The anatomy of a DQG certificate for formyl cyanide (NCCHO), (10e, 10o)

The model geometry is planar Cs, with these bond lengths in Å: C1–O 1.19; C1–C2 1.45; C2–N 1.14; C1–H 1.12. Angles: C1–C2–N 180°, O–C1–C2 127°, H–C1–C2 110°. H is the Coulomb Hamiltonian of 10 electrons in the 10 natural orbitals of a ¹A′ CASSCF/cc-pVDZ solution, with 9 inner orbitals (9 a′) kept full. This finite model is defined by its integrals in double precision, and its lower bounds say nothing about the continuum.

Orbitals (Cs labels; main atomic weights):
1 (a′): σ(C1–C2, C1–H); C1 2s 29%, C1 2p 22%, C2 2p 21%
2 (a′): σ(C1–C2, C1–H); C1 2p 46%, H 1s 32%
3 (a″): π(C1–C2, C2–N); C2 2p 43%, N 2p 36%
4 (a′): in-plane π(C2–N); N 2p 53%, C2 2p 46%
5 (a″): π(C1–O); O 2p 54%, C1 2p 26%
6 (a″): π*(C1–O); C1 2p 38%, O 2p 32%
7 (a′): in-plane π*(C2–N); C2 2p 51%, N 2p 46%
8 (a″): π*(C1–C2, C2–N); C2 2p 42%, N 2p 29%
9 (a′): σ*(C1–C2, C1–H); H 1s 38%, C1 2s 32%
10 (a′): σ*(C1–C2, C1–H); C1 2p 42%, C2 2s 22%, H 1s 14%

The determinant Φ with occupations |2222200000⟩ lies at −205.6025 hartree. E is H's lowest singlet eigenvalue, in millihartree (mEh) from there, and −E will be called the correlation energy. Which spin and symmetry blocks of the D, Q and G conditions carry the lower bound, and which squares hold its slack?

Energy bounds are rounded outwards (lower ones down, upper ones up). The gaps and percentages that follow come from the printed numbers, except the channels' shares in Φ and Ψ, which are rounded to add up to 100%.

⟨H⟩ is linear in the one- and two-electron density matrices (the moments), so its minimum under conditions that every state obeys is a lower bound, here certified in interval arithmetic. The minimizing moments are called the optimum. With annihilators a, occupations n = a†a and their total N, ⟨B†B⟩ ≥ 0 for any linear combination B of monomials aa (D), a†a† (Q) or a†a (G). The moments are spin-invariant, and obey the sum rules ⟨X(N − 10)⟩ = ⟨XS_z⟩ = 0 for X = 1 or a†a. So the 10 electrons form 15 singlet and 30 triplet pairs, as do the 10 holes. The singlet operators are P(p,q) = (a_p↑a_q↓ + a_q↑a_p↓)/√2, P(p,p) = a_p↑a_p↓ and C(p,q) = (a†_p↑a_q↑ + a†_p↓a_q↓)/√2, and the triplets are represented by R(p,q) = a_p↑a_q↑ and M(p,q) = a†_p↑a_q↓. Each condition thus splits into a singlet and a triplet channel, which are matrices with a row for each operator.

Full CI (9,772 ¹A′ functions) gives a state Ψ with the leading weights |2222200000⟩ 0.877, |2222020000⟩ 0.026, |2220202000⟩ 0.016, |2212110100⟩ 0.012, |2211201100⟩ 0.0087, |2211211000⟩ 0.0077 and occupations 1.982, 1.977, 1.938, 1.936, 1.908, 0.102, 0.065, 0.053, 0.022, 0.017. Ψ proves E ≤ −164.0 and is numerically exact, so a lower bound's gap to that is its own slack. DQG gives E ≥ −186.3 in 3.7 s, a gap of 22.3 mEh, or 14% of the correlation energy.

The multipliers found write H − L = Σ w B†B, with L the bound and w ≥ 0 in mEh, up to the sum rules and the spin average. So in Φ the squares add up to −L = 186.3 mEh. These are the largest, with the leading terms of each normalized B (all such details are uncertified).
block | terms of B that annihilate Φ | its other terms | w | ⟨B†B⟩ in Φ | product
G singlet A′ | 0.51 C(4,7) − 0.38 C(3,8) + 0.28 C(2,9) + … | 0.17 C(1,1) + 0.16 C(7,4) − 0.12 C(8,3) − 0.09 C(5,5) − 0.09 C(6,3) + … | 1090 | 0.054 | 58.9
G singlet A′ | 0.32 C(2,10) − 0.29 C(6,8) − 0.29 C(7,7) + … | −0.29 C(4,4) + 0.22 C(2,2) − 0.17 C(3,3) + 0.14 C(1,1) + 0.10 C(5,5) + … | 1651 | 0.013 | 21.5
G singlet A′ | 0.57 C(2,9) + 0.49 C(1,9) + 0.47 C(2,10) + … | −0.11 C(2,2) + 0.07 C(10,2) + 0.07 C(9,1) + 0.06 C(4,4) + 0.06 C(9,2) + … | 899 | 0.017 | 15.3
G singlet A′ | 0.52 C(5,6) − 0.29 C(9,9) − 0.29 C(6,8) + … | 0.36 C(5,5) − 0.21 C(2,2) − 0.14 C(1,1) + 0.12 C(6,5) + … | 640 | 0.019 | 12.2
That is 58% of the sum.

In Ψ they add up to the gap, and the bound would be exact if every B annihilated Ψ. These are the largest there.
block | terms of B that annihilate Φ | its other terms | w | ⟨B†B⟩ in Ψ | product
G singlet A′ | 0.32 C(2,10) − 0.29 C(6,8) − 0.29 C(7,7) + … | −0.29 C(4,4) + 0.22 C(2,2) − 0.17 C(3,3) + 0.14 C(1,1) + 0.10 C(5,5) + … | 1651 | 0.0012 | 1.98
G singlet A′ | 0.51 C(4,7) − 0.38 C(3,8) + 0.28 C(2,9) + … | 0.17 C(1,1) + 0.16 C(7,4) − 0.12 C(8,3) − 0.09 C(5,5) − 0.09 C(6,3) + … | 1090 | 0.0015 | 1.64
G singlet A″ | 0.45 C(1,6) − 0.36 C(5,9) + 0.36 C(6,9) + … | 0.05 C(6,1) − 0.03 C(8,2) − 0.02 C(9,3) − 0.01 C(8,1) − 0.01 C(9,5) + … | 190 | 0.0056 | 1.06
G singlet A′ | 0.54 C(1,4) − 0.43 C(7,10) − 0.38 C(2,4) + … | −0.08 C(2,2) + 0.07 C(4,4) − 0.04 C(1,1) + 0.04 C(5,5) + 0.03 C(8,5) + … | 185 | 0.0055 | 1.02
That is 26% of the sum.

Each channel's share of those two sums, over all its squares before rounding, and the bound without it:
channel | rows | in Φ | in Ψ | E ≥ without it | factor on the gap
D singlet | 55 | 7% | 5% | −191.5 | ×1.23
D triplet | 45 | < 1% | 5% | −188.0 | ×1.08
Q singlet | 55 | 10% | 7% | −194.3 | ×1.36
Q triplet | 45 | < 1% | 3% | −186.9 | ×1.03
G singlet | 100 | 66% | 66% | −1991 | ×81.9
G triplet | 100 | 17% | 14% | −206.2 | ×1.89

Without the G singlet, the optimum violates G, for example on orbitals 3 [π(C1–C2, C2–N)], 5 [π(C1–O)], 6 [π*(C1–O)] and 8 [π*(C1–C2, C2–N)]. Take B₁ = a†₅↓a₃↓, B₂ = a†₃↑a₅↑ and B₃ = a†₆↓a₈↓.
rounded mean of | Ψ | optimum
B₁†B₁ = n₃↓(1−n₅↓) = n₃↓ − n₃↓n₅↓ | 0.045 | 0.212
B₂†B₂ = (1−n₃↑)n₅↑ = n₅↑ − n₃↑n₅↑ | 0.029 | 0.154
B₃†B₃ = (1−n₆↓)n₈↓ = n₈↓ − n₆↓n₈↓ | 0.025 | 0.133
B₁†B₂ = a†₃↓a₅↓a†₃↑a₅↑ = a†₃↑a†₃↓a₅↓a₅↑ | 0.010 | −0.178
B₁†B₃ = a†₃↓a₅↓a†₆↓a₈↓ = a†₃↓a†₆↓a₈↓a₅↓ | 0.012 | 0.198
B₂†B₃ = a†₅↑a₃↑a†₆↓a₈↓ = a†₅↑a†₆↓a₈↓a₃↑ | 0.007 | 0.116
For B = B₁ + B₂ − B₃, the last column gives ⟨B†B⟩ = 0.212 + 0.154 + 0.133 − 2×0.178 − 2×0.198 − 2×0.116 = −0.485, against 0.081 in Ψ.

Without the G triplet, the optimum violates G, for example on orbitals 4 [in-plane π(C2–N)] and 7 [in-plane π*(C2–N)]. Take B₁ = a†₄↑a₄↓ and B₂ = a†₇↑a₇↓.
rounded mean of | Ψ | optimum
B₁†B₁ = (1−n₄↑)n₄↓ = n₄↓ − n₄↑n₄↓ | 0.012 | 0.004
B₂†B₂ = (1−n₇↑)n₇↓ = n₇↓ − n₇↑n₇↓ | 0.013 | 0.003
B₁†B₂ = a†₄↓a₄↑a†₇↑a₇↓ = a†₄↓a†₇↑a₇↓a₄↑ | −0.010 | −0.013
In the last column the cross term's size exceeds the Cauchy–Schwarz limit √(0.004×0.003) = 0.003. For B = B₁ + B₂, ⟨B†B⟩ = 0.004 + 0.003 − 2×0.013 = −0.019, against 0.005 in Ψ.

Without the Q singlet, the optimum violates Q, for example on orbitals 1 [σ(C1–C2, C1–H)], 5 [π(C1–O)] and 6 [π*(C1–O)]. Take B₁ = a†₆↑a†₆↓, B₂ = a†₅↑a†₅↓ and B₃ = a†₁↑a†₁↓.
rounded mean of | Ψ | optimum
B₁†B₁ = (1−n₆↑)(1−n₆↓) = 1 − n₆↑ − n₆↓ + n₆↑n₆↓ | 0.933 | 0.923
B₂†B₂ = (1−n₅↑)(1−n₅↓) = 1 − n₅↑ − n₅↓ + n₅↑n₅↓ | 0.035 | 0.039
B₃†B₃ = (1−n₁↑)(1−n₁↓) = 1 − n₁↑ − n₁↓ + n₁↑n₁↓ | 0.004 | 0.006
B₁†B₂ = a₆↓a₆↑a†₅↑a†₅↓ = a†₅↑a†₅↓a₆↓a₆↑ | −0.162 | −0.188
B₁†B₃ = a₆↓a₆↑a†₁↑a†₁↓ = a†₁↑a†₁↓a₆↓a₆↑ | −0.017 | −0.074
B₂†B₃ = a₅↓a₅↑a†₁↑a†₁↓ = a†₁↑a†₁↓a₅↓a₅↑ | 0.003 | −0.002
For B = B₁ + 3B₂ + 3B₃, the last column gives ⟨B†B⟩ = 0.923 + 9×0.039 + 9×0.006 − 6×0.188 − 6×0.074 − 18×0.002 = −0.280, against 0.264 in Ψ.

Without the D singlet, the optimum violates D, for example on orbitals 4 [in-plane π(C2–N)], 7 [in-plane π*(C2–N)] and 10 [σ*(C1–C2, C1–H)]. Take B₁ = a₄↓a₄↑, B₂ = a₇↓a₇↑ and B₃ = a₁₀↓a₁₀↑.
rounded mean of | Ψ | optimum
B₁†B₁ = n₄↑n₄↓ | 0.956 | 0.952
B₂†B₂ = n₇↑n₇↓ | 0.020 | 0.022
B₃†B₃ = n₁₀↑n₁₀↓ | 0.004 | 0.003
B₁†B₂ = a†₄↑a†₄↓a₇↓a₇↑ | −0.133 | −0.148
B₁†B₃ = a†₄↑a†₄↓a₁₀↓a₁₀↑ | −0.004 | −0.008
B₂†B₃ = a†₇↑a†₇↓a₁₀↓a₁₀↑ | 0.002 | −0.010
For B = B₁ + 5B₂ + 4B₃, the last column gives ⟨B†B⟩ = 0.952 + 25×0.022 + 16×0.003 − 10×0.148 − 8×0.008 − 40×0.010 = −0.394, against 0.238 in Ψ.

Without the D triplet, the optimum violates D, for example on orbitals 1, 2 [σ(C1–C2, C1–H)] and 9, 10 [σ*(C1–C2, C1–H)]. Take B₁ = a₉↑a₂↑, B₂ = a₉↑a₁↑ and B₃ = a₁₀↑a₂↑.
rounded mean of | Ψ | optimum
B₁†B₁ = n₂↑n₉↑ | 0.0057 | 0.0055
B₂†B₂ = n₁↑n₉↑ | 0.0061 | 0.0040
B₃†B₃ = n₂↑n₁₀↑ | 0.0029 | 0.0011
B₁†B₂ = n₉↑a†₂↑a₁↑ | −0.0024 | −0.0023
B₁†B₃ = n₂↑a†₉↑a₁₀↑ | −0.0022 | −0.0029
B₂†B₃ = a†₁↑a†₉↑a₁₀↑a₂↑ | −0.0016 | −0.0014
For B = B₁ + B₂ + B₃, the last column gives ⟨B†B⟩ = 0.0055 + 0.0040 + 0.0011 − 2×0.0023 − 2×0.0029 − 2×0.0014 = −0.0026, against 0.0023 in Ψ.

Dropping a single symmetry block of G gives these lower bounds, and factors on the gap.
symmetry | rows | singlet | triplet
A′ | 52 | −1981 (×81.5) | −205.9 (×1.88)
A″ | 48 | −199.5 (×1.59) | −186.4 (×1.00)